Free energy of the spin-½ transverse-field Ising antiferromagnet on the honeycomb lattice at T = 2

The infinite honeycomb lattice has sites A and B in each cell (x,y). The bonds are A–B, A–B(−1,0), A–B(0,−1) and their translates, where a bare letter means cell 0. Each site has Pauli matrices X, Y, Z, and H is the sum of XᵢXⱼ over bonds and −Zᵢ over sites. Bound f = −T ln tr e^(−H/T) per site.

Bounds are rounded outwards (lower ones down, upper ones up). Gaps and their scale Δ come from the printed numbers, and Δ is rounded up.

Cover the lattice with copies of a tile of N sites. The product of their Gibbs states gives Nf ≤ −T ln tr e^(−H_tile/T) + ⟨cut bonds⟩ (Gibbs–Bogoliubov). For a lower bound, put bonds related by H's symmetries in one class, and divide each coupling in the tile by the share of its class that the tiles keep. H is then the mean of that tiling's symmetric images, and as f is concave in H, Nf is at least the scaled tile's free energy.

The tile 1 = A, 2 = B has these levels.
even number of ↓: on ↑↑, ↓↓, [−2, 1; 1, 2] gives −√5, √5
odd number of ↓: on ↑↓, ↓↑, [0, 1; 1, 0] gives −1, 1
The trace is e^(1.1180) + e^(1/2) + e^(−1/2) + e^(−1.118) ≈ 5.641, and the cut bonds average zero, so f ≤ −1.7300. Scaling 1–2 by 3 makes the trace e^(1.80278) + e^(3/2) + e^(−3/2) + e^(−1.803) ≈ 10.936, so f ≥ −2.3921.

The tile 1 = B(0,−1), 2 = A, 3 = B, 4 = A(0,1), repeated by (1,0) and (0,2), has these levels.
even number of ↓: −4.759, −2.064, −1, −0.305, 0.305, 1, 2.064, 4.759
odd number of ↓: −4.064, −2.759, −1.695, −1, 1, 1.695, 2.759, 4.064
With them unrounded, the trace is e^(2.38) + e^(2.03) + e^(1.38) + e^(1.03) + e^(0.85) + … ≈ 35.335, so f ≤ −1.7824. Scaling 1–2, 2–3, 3–4 by 2 makes the trace e^(3.43) + e^(3.33) + e^(1.83) + e^(1.73) + e^(1.09) + … ≈ 82.10, so f ≥ −2.2040.

The tile 1 = B, 2 = A(1,0), 3 = B(1,0), 4 = A(0,1), 5 = B(0,1), 6 = A(1,1), repeated by (3,0) and (1,1), has these levels.
even number of ↓: −7.727, −4√2, −3.864 (×4), −2√2 (×4), −2.071, −1.035 (×4), 0 (×2), 1.035 (×4), 2.071, 2√2 (×4), 3.864 (×4), 4√2, 7.727
odd number of ↓: −4 − 2√3, −2 − 2√3 (×2), −4 (×2), −2√3 (×2), −2 (×4), 2 − 2√3 (×2), −4 + 2√3, 0 (×4), 4 − 2√3, −2 + 2√3 (×2), 2 (×4), 2√3 (×2), 4 (×2), 2 + 2√3 (×2), 4 + 2√3
With them unrounded, the trace is e^(3.86) + e^(3.73) + e^(2.83) + 2e^(2.73) + 2e^(2) + … ≈ 247.4, so f ≤ −1.8370. Scaling 1–2, 2–3, 1–4, 4–5, 3–6, 5–6 by 3/2 makes the trace e^(5.03) + e^(5.00) + e^(3.41) + 2e^(3.18) + 4e^(2.42) + … ≈ 538.8, so f ≥ −2.0965.

These are the bounds from the most compact tiles found, with times that leave out that search.
N | bonds kept | f ≥ | f ≤ | time
2 | 1 of 3 | −2.3921 | −1.7300 | 0.01 s
4 | 3 of 6 | −2.2040 | −1.7824 | <0.01 s
6 | 6 of 9 | −2.0965 | −1.8370 | 0.02 s
10 | 11 of 15 | −2.0574 | −1.8587 | 0.7 s

Now order the sites by y, then x, then letter. Give each a shield, a few earlier sites, and let h be its bonds to earlier sites plus its field. By strong subadditivity, f is at least the mean over sites of ⟨h⟩ − T[S(site and shield) − S(shield)]. Each term alone is at least −T ln λmax(R), where R is e^(−h/T) traced over the site.
A has the earlier neighbours B(−1,0), B(0,−1), and R has eigenvalues 2.255 (×2), 3.386 (×2). Its shield then grows by B(1,−1), B(2,−1), B(3,−1).
B has the earlier neighbour A, and R = 2.521. Its shield then grows by B(1,−1), B(−1,0), B(2,−1), B(3,−1).
So −ln(3.386 × 2.521) gives f ≥ −2.15. The Markov entropy decomposition instead minimizes that mean over density matrices that agree wherever their images under H's symmetries overlap, with shields grown to k sites. Its gap to the best tiling's f ≤ −1.8587 is given relative to Δ = 0.568, the most that the best lower bound lets f lie below −T ln 2.
k | unknown averages | f ≥ | gap/Δ | time
1 | 12 | −2.0713 | 37% | 0.2 s
2 | 22 | −2.0121 | 27% | 0.1 s
3 | 60 | −1.9763 | 21% | 0.2 s
4 | 392 | −1.9555 | 17% | 2 s
5 | 1695 | −1.9537 | 17% | 22 s

These are some uncertified averages in the density matrices that attain those bounds, with a dash where none of them holds the sites.
average | k = 1 | k = 2 | k = 5
⟨XX⟩ on A, B | −0.570 | −0.540 | −0.461
⟨Z⟩ on A | 0.336 | 0.343 | 0.370
⟨XX⟩ on B(−1,0), B(0,−1) | 0.893 | 0.531 | 0.268
⟨XX⟩ on A, B(1,−1) | – | −0.886 | −0.242

For comparison, the high-temperature series −T ln 2 − (5/4)T⁻¹ + (17/24)T⁻³ is no bound. It is set beside the bounds on f here.
T | k = 3 ≥ | tiles ≤ | series
8 | −5.701 | −5.675 | −5.700
4 | −3.081 | −3.027 | −3.074
2 | −1.977 | −1.858 | −1.923
1 | −1.692 | −1.465 | −1.235
1/2 | −1.672 | −1.382 | 2.820